Stability against breakup of t d p̄ π⁻ μ⁻

Five point charges move in continuous three-dimensional space, with H = Σ pᵢ²/2mᵢ + Σᵢ<ⱼ qᵢqⱼ/rᵢⱼ and ħ = 1. Particles 1 to 5 are t, d, p̄, π⁻, μ⁻, with charges +1, +1, −1, −1, −1 and masses 26.58, 17.75, 8.88, 1.321, 1 in muon masses, so that energies are in muonic hartree. Only Coulomb forces act, and nothing decays. E is the bottom of the spectrum, at zero total momentum. Labels such as 13 name groups of particles. Is there a bound state, and by how much?

All bounds are rounded outwards (lower ones down, upper ones up). Percentages come from the printed numbers and, except the first trial function's, are rounded down.

By the HVZ theorem the continuum starts at the lowest breakup into two fragments. A trial energy proves binding only against lower bounds on those. A fragment with no attraction counts as 0, and a pair with attraction −g/r and ν = 1/mᵢ + 1/mⱼ has −g²/(2ν). Triples are bounded below by a verified local energy (Barta) or by their pairs, and quadruples by a splitting into triples or by H₂'s clamped-nuclei curve. Upper bounds come from Gaussians or from their own breakups. Rounded outwards:
13 (t p̄): g = 1, ν = 1/26.58 + 1/8.88, energy [−3.32813, −3.32812]
14 (t π⁻): g = 1, ν = 1/26.58 + 1/1.321, energy [−0.62923, −0.62922]
15 (t μ⁻): g = 1, ν = 1/26.58 + 1, energy [−0.48188, −0.48187]
23 (d p̄): g = 1, ν = 1/17.75 + 1/8.88, energy [−2.95945, −2.95944]
24 (d π⁻): g = 1, ν = 1/17.75 + 1/1.321, energy [−0.61475, −0.61474]
25 (d μ⁻): g = 1, ν = 1/17.75 + 1, energy [−0.47334, −0.47333]
123 (t d p̄): [−3.40692, −3.38465], at least 1.6% below its pair 13
124 (t d π⁻): [−0.69787, −0.69627], at least 10% below its pair 14
125 (t d μ⁻): [−0.53992, −0.53857], at least 11% below its pair 15
134 (t p̄ π⁻): [−3.33408, −3.32812], not shown to be below its pair 13
135 (t p̄ μ⁻): [−3.33456, −3.32812], not shown to be below its pair 13
145 (t π⁻ μ⁻): [−0.63243, −0.62922], not shown to be below its pair 14
234 (d p̄ π⁻): [−2.96468, −2.95944], not shown to be below its pair 23
235 (d p̄ μ⁻): [−2.96524, −2.95944], not shown to be below its pair 23
245 (d π⁻ μ⁻): [−0.61582, −0.61474], not shown to be below its pair 24
1234 (t d p̄ π⁻): [−4.43200, −4.01108]
1235 (t d p̄ μ⁻): [−4.21863, −3.86525]
1245 (t d π⁻ μ⁻): [−1.41180, −1.20436]
1345 (t p̄ π⁻ μ⁻): [−3.33345, −3.32812]
2345 (d p̄ π⁻ μ⁻): [−2.96391, −2.95944]

The breakups are:
fragments | their charges | energy
1234 + 5 | 0, −1 | [−4.43200, −4.01108]
245 + 13 | −1, 0 | [−3.94395, −3.94286]
135 + 24 | −1, 0 | [−3.94931, −3.94286]
1235 + 4 | 0, −1 | [−4.21863, −3.86525]
134 + 25 | −1, 0 | [−3.80742, −3.80145]
235 + 14 | −1, 0 | [−3.59447, −3.58866]
145 + 23 | −1, 0 | [−3.59188, −3.58866]
234 + 15 | −1, 0 | [−3.44656, −3.44131]
123 + 45 | +1, −2 | [−3.40692, −3.38465]
1345 + 2 | −2, +1 | [−3.33345, −3.32812]
2345 + 1 | −2, +1 | [−2.96391, −2.95944]
1245 + 3 | 0, −1 | [−1.41180, −1.20436]
124 + 35 | +1, −2 | [−0.69787, −0.69627]
125 + 34 | +1, −2 | [−0.53992, −0.53857]
345 + 12 | −3, +2 | 0
The threshold is in [−4.43200, −4.01108].

A first trial function is exp(−Σ aᵢⱼrᵢⱼ²), with a₁₃ = 13, a₁₄ = 0.0064, a₁₅ = 0.0018, a₂₃ = 0.067, a₂₄ = 0.42, a₂₅ = 0.0017 and the rest zero. Its kinetic energy is (3/2)Σaν ≈ (3/2)(13 × 0.1502 + 0.0064 × 0.7946 + 0.0018 × 1.038 + 0.067 × 0.1690 + 0.42 × 0.8133 + 0.0017 × 1.056) ≈ 3.47. Each ⟨1/r⟩ is √(8/(πΩ)), where Ω is the pair's resistance in a network of conductances aᵢⱼ: Ω₁₂ = 13.54, Ω₁₃ = 0.07688, Ω₁₄ = 15.49, Ω₁₅ = 288.9, Ω₂₃ = 13.48, Ω₂₄ = 2.348, Ω₂₅ = 289.3, Ω₃₄ = 15.43, Ω₃₅ = 288.9, Ω₄₅ = 291.4. The potential energy is 0.4337 − 5.755 − 0.4055 − 0.09389 − 0.4346 − 1.041 − 0.09382 + 0.4062 + 0.09389 + 0.09348 ≈ −6.80. The total, about −3.33, is 25% short of −4.43200.

Sums of such Gaussians, with every aᵢⱼ locally optimized as a random search adds terms, under a growing cap on their widths, give in ball arithmetic the upper bounds U. Margins are relative, and rounded down.
Gaussians | U | margin below −4.43200 | below −4.01108 (no proof) | seconds
1 | −3.337 | −24.8% | −16.9% | 0.2
4 | −3.885 | −12.4% | −3.15% | 1.3
12 | −3.937 | −11.2% | −1.85% | 3.3
35 | −3.94197 | −11.1% | −1.73% | 6.3
100 | −3.94223 | −11.1% | −1.72% | 13
300 | −4.01196 | −9.48% | 0.0219% | 48

The best U is 8.8×10⁻⁴ below the fragments' own upper bound, but two upper bounds prove nothing. Binding stays unproved until 1234 + 5 and 1235 + 4 can be shown to lie above −4.01196. A separate splitting of H into triples gives E ≥ −5.082, so the binding energy is at most 1.08.

In the last trial state (⟨1/r⟩ is rounded so as to raise the energy, and ⟨r⟩ is uncertified):
pairs | qᵢqⱼ | ⟨1/r⟩ | ⟨r⟩ | ⟨r⟩ of the pair alone
12 | +1 | 1.9376 | 0.693 | –
13 | −1 | 5.6921 | 0.287 | 0.225
14 | −1 | 1.0736 | 1.34 | 1.19
15 | −1 | 0.0079611 | 160 | 1.56
23 | −1 | 3.0112 | 0.616 | 0.253
24 | −1 | 1.2082 | 1.22 | 1.22
25 | −1 | 0.0079612 | 160 | 1.58
34 | +1 | 1.0239 | 1.35 | –
35 | +1 | 0.0079612 | 160 | –
45 | +1 | 0.0079602 | 160 | –